Closed-walk bounds for the Γ-matrix Kitaev model on the Shastry–Sutherland lattice, K = (2, 3)

Spins 3/2, each with five anticommuting Hermitian matrices Γ that square to 1, sit on the infinite Shastry–Sutherland lattice (a square lattice with orthogonal diagonal dimers, equivalent to the tiling 3².4.3.4). Its 2D cell has four sites (A1 to A4), and A2(−1,0) is A2 shifted by (−1,0) cells. Each cell's ten bonds form two symmetry classes:
class 1, K₁ = 2: A1–A2, A1–A2(−1,0), A1–A3, A1–A3(0,1), A2–A4, A2–A4(0,1), A3–A4, A3–A4(−1,0) (making a connected net)
class 2, K₂ = 3: A1–A4(−1,1), A2–A3 (making dimers)
A site uses a different Γ for each of its bonds in H = Σ K ΓᵢΓⱼ. Bound the ground-state energy per site, e, without assuming a flux sector.

Bounds are rounded outwards (lower ones down, upper ones up), and any percentage after “over” down. Gaps come from the printed bounds.

Kitaev's mapping turns H into free Majorana fermions with conserved bond signs uᵢⱼ = −uⱼᵢ = ±1. For the best signs, e = −⟨|ε|⟩/2, averaged over the eigenvalues ε of Mᵢⱼ = iKuᵢⱼ. Row sums show |ε| ≤ 11. The moments μₙ = ⟨εⁿ⟩ count closed walks, and odd loops cancel against their reverses. Let w₁, w₂, w₃, w₄, w₅ be the mean product of iu around these loops, from −1 (π flux) to 1:
w₁: A1–A2–A4–A3, two squares a cell
w₂: A1–A2–A4(0,1)–A3(0,1), two squares a cell
w₃: A1–A3–A2–A1(1,0)–A4(0,1)–A3(0,1), eight hexagons a cell
w₄: A1–A3–A2–A4(0,1)–A2(0,1)–A3(0,1), four hexagons a cell
w₅: A1–A3–A4–A2–A4(0,1)–A3(0,1), eight hexagons a cell
With ΣK² = 25 at A1,
  μ₂ = 25
  μ₄ = 1105 + 64w₁ + 64w₂
  μ₆ = 57481 + 7200w₁ + 8064w₂ + 3456w₃ + 1728w₄ + 1536w₅
  μ₈ = 3239841 + 633600w₁ + 748800w₂ + 497664w₃ + 248832w₄ + 247808w₅ + 202880v
where −1 ≤ v ≤ 1 averages the 102 further loops a cell that 8 steps can trace.

Cauchy–Schwarz gives e ≥ −√μ₂/2 ≥ −2.5000. An even polynomial that touches t = |ε| from above at 4 and 7 uses more:
  116816 + 13605t² − 158t⁴ + t⁶ − 74536t = (t − 4)²(t − 7)²(149 + 22t + t²) ≥ 0.
Averaging gives 74536⟨|ε|⟩ ≤ 339832 − 2912w₁ − 2048w₂ + 3456w₃ + 1728w₄ + 1536w₅, which is at most 351512, at w₁ = −1, w₂ = −1, w₃ = 1, w₄ = 1 and w₅ = 1. So e ≥ −6277/2662 > −2.3581.

For a trial sector, take u = 1 along each bond as listed, but −1 on A3–A4 and A3–A4(−1,0), repeated in every cell. Then w₁ = −1, w₂ = −1, w₃ = 1, w₄ = 1 and w₅ = 1, and this sector has μ₄ = 977 and μ₆ = 48937. Hölder's inequality gives e ≤ −√(μ₂³/μ₄)/2 ≤ −1.9995, and polynomials under |ε| of degree 8 and 60 give −2.2604 and −2.3399. An uncertified band sum is −2.3400.

Any even polynomial above |ε| on [0, 11] bounds e from below once every loop is given its worst flux. A linear program picks one of each degree, and Sturm's theorem checks it. An entry keeps the bound of an earlier polynomial, of the same or a lower degree, where that is higher. The last two columns describe the uncertified optimum, and like the gap they use the loop relations.
degree | loop types | e ≥ | with loop relations | relative gap to −2.3399 | touches at t | w₁, w₂, w₃, w₄
2 | 0 | −2.5000 | −2.5000 | 6.8% | 5.0 | –
4 | 2 | −2.4268 | −2.4268 | 3.7% | 4.6, 11.0 | −1, −1
6 | 5 | −2.3549 | −2.3549 | 0.64% | 3.7, 7.5 | −1, −1, 1, 1
8 | 22 | −2.3549 | −2.3499 | 0.43% | 3.6, 7.3, 11.0 | −1, −1, 1, 1
10 | 132 | −2.3549 | −2.3422 | 0.098% | 3.3, 5.9, 8.1 | −1, −1, 1, 1
The 3014 loop relations at degree 10 are among the linear inequalities that follow when two loops' signs fix that of a third.

The best lower bound is the table's entry for degree 10 with loop relations, from a separate polynomial that isn't printed. So −2.3422 ≤ e ≤ −2.3399. At degree 10 with the loop relations, w₁ ≥ −0.95 would force e ≥ −2.3395, so over 97% of those squares have π flux; and w₂ ≥ −0.95 would force e ≥ −2.3398, so over 97% of those squares have π flux; and w₃ ≤ 0.93 would force e ≥ −2.3398, so over 96% of those hexagons have zero flux. Only w₁, w₂ and w₃ were tested in this way.